The vorticity at which a superconducting ring nucleates in a non-uniform field

The linearized Ginzburg–Landau operator H = (−i∇ − A)² − 6r² acts on the continuum ring 2/3 < r < 1, with ∂ψ/∂r = 0 at r = 2/3 and ∂ψ/∂r = −2ψ at r = 1. The field is B = 10 − 16r², in the hole too, so A_φ = 5r − 4r³. Which angular factor e^(imφ) has the lowest level E, and what is E?

Bounds are rounded outwards (lower ones down, upper ones up). Gaps come from the printed numbers.

The enclosed flux is Φ = 5r² − 4r⁴ quanta, and sector m has the potential (m − Φ)²/r² − 6r². Since 1 ≤ Φ ≤ 1.5625, any m < 1 or m > 2 has a higher potential everywhere than the nearer of those two, and can't be lowest. Put r = 2/3 + (1/3)x and call the radial function f(x). For f > 0 obeying the boundary conditions, a sector's lowest level lies within the range of Hf/f (Barta). When its numerator and denominator are expanded in x^j(1 − x)^(n − j), with n the larger degree, Hf/f is a weighted mean of the ratios of their coefficients. Numerical solutions suggest separating the sectors at 2.1.

m = 1: Hf = [−(26244 + 26244x + 6561x²)f″ − (13122 + 6561x)f′ − (6551 + 11912x + 12530x² + 11432x³ + 1493x⁴ − 2848x⁵ − 1432x⁶ − 256x⁷ − 16x⁸)f]/(2916 + 2916x + 729x²), with f′(1) = −(2/3)f(1) and f′(0) = 0.
  f = 191 − 45x² + x³ − 6x⁴ + 3x⁵, f′ = −90x + 3x² − 24x³ + 15x⁴,
  Hf/f = (1110719 + 1110284x + 775283x² − 1083216x³ − 835533x⁴ + 605622x⁵ + 368709x⁶ − 49755x⁷ − 83874x⁸ − 31655x⁹ − 512x¹⁰ + 2776x¹¹ + 672x¹² + 48x¹³)/(556956 + 556956x + 8019x² − 128304x³ − 47385x⁴ − 8019x⁵ + 4374x⁶ + 2187x⁷).
The ratios are 1110719/556956 ≈ 1.99, 15549631/7797384 ≈ 1.99, 100734773/50134059 ≈ 2.01, 398389275/196008417 ≈ 2.03, 1069399437/519864480 ≈ 2.06, 2051348733/987610563 ≈ 2.08, 2886330699/1382329800 ≈ 2.09, 3011905458/1442952711 ≈ 2.09, 2330048754/1122969096 ≈ 2.07, 1320946542/643273245 ≈ 2.05, 534537792/263513817 ≈ 2.03, 146658033/73063296 ≈ 2.01, 24525018/12282192 ≈ 2.00, 1889568/944784 ≈ 2.00, all below 2.1.

m = 2: Hf = [−(26244 + 26244x + 6561x²)f″ − (13122 + 6561x)f′ − (5660 + 20336x + 4268x² + 6248x³ + 845x⁴ − 2848x⁵ − 1432x⁶ − 256x⁷ − 16x⁸)f]/(2916 + 2916x + 729x²).
  f = 505 − 116x² − 22x³ + 9x⁴ + 2x⁵, f′ = −232x − 66x² + 36x³ + 10x⁴,
  Hf/f = (3230308 + 2327440x + 3041432x² − 3729170x³ − 1660949x⁴ + 1734510x⁵ + 879552x⁶ − 247266x⁷ − 240789x⁸ − 37258x⁹ + 11096x¹⁰ + 4816x¹¹ + 656x¹² + 32x¹³)/(1472580 + 1472580x + 29889x² − 402408x³ − 122472x⁴ + 16038x⁵ + 12393x⁶ + 1458x⁷).
The ratios are 3230308/1472580 ≈ 2.19, 44321444/20616120 ≈ 2.15, 282934736/132562089 ≈ 2.13, 1107205710/518274531 ≈ 2.14, 2950033131/1374359643 ≈ 2.15, 5630298795/2609874675 ≈ 2.16, 7897674636/3650536755 ≈ 2.16, 8230735134/3807163863 ≈ 2.16, 6370728813/2959631379 ≈ 2.15, 3620270133/1693326303 ≈ 2.14, 1471146786/692841600 ≈ 2.12, 405981558/191909250 ≈ 2.12, 68378742/32240754 ≈ 2.12, 5314410/2480058 ≈ 2.14, all above 2.1.

So the ground state has m = 1. Polynomials fitted to flatten Hf/f about the numerical energies, checked exactly, for it and for m = 2, which lies about 0.108 higher:
degree | E ≥ | E ≤ | m = 2 level ≥ | ≤ | E's gap/splitting | seconds
3 | 1.89 | 2.27 | 1.88 | 2.75 | 3.5 | 0.01
4 | 1.92 | 2.15 | 2.114 | 2.177 | 2.1 | 0.02
6 | 2.0357 | 2.0394 | 2.1433 | 2.1480 | 0.034 | 0.03
8 | 2.037581 | 2.037618 | 2.145636 | 2.145676 | 3.4e-4 | 0.03
11 | 2.037599454 | 2.037599506 | 2.14565606 | 2.14565617 | 4.8e-7 | 0.05

The candidate sectors' lowest levels are about 2.038 (m = 1) and 2.146 (m = 2).

The lowest sector as B is scaled:
factor | m | lower | upper
0.3 | 0 | 1.9825 | 1.9826
0.55 | 1 | 1.7530 | 1.7531
0.85 | 1 | 1.7959 | 1.7960
1 | 1 | 2.0375 | 2.0376
1.1 | 2 | 1.9457 | 1.9458
So E is lower at factor 0.55 than at 0.3, although the field is stronger.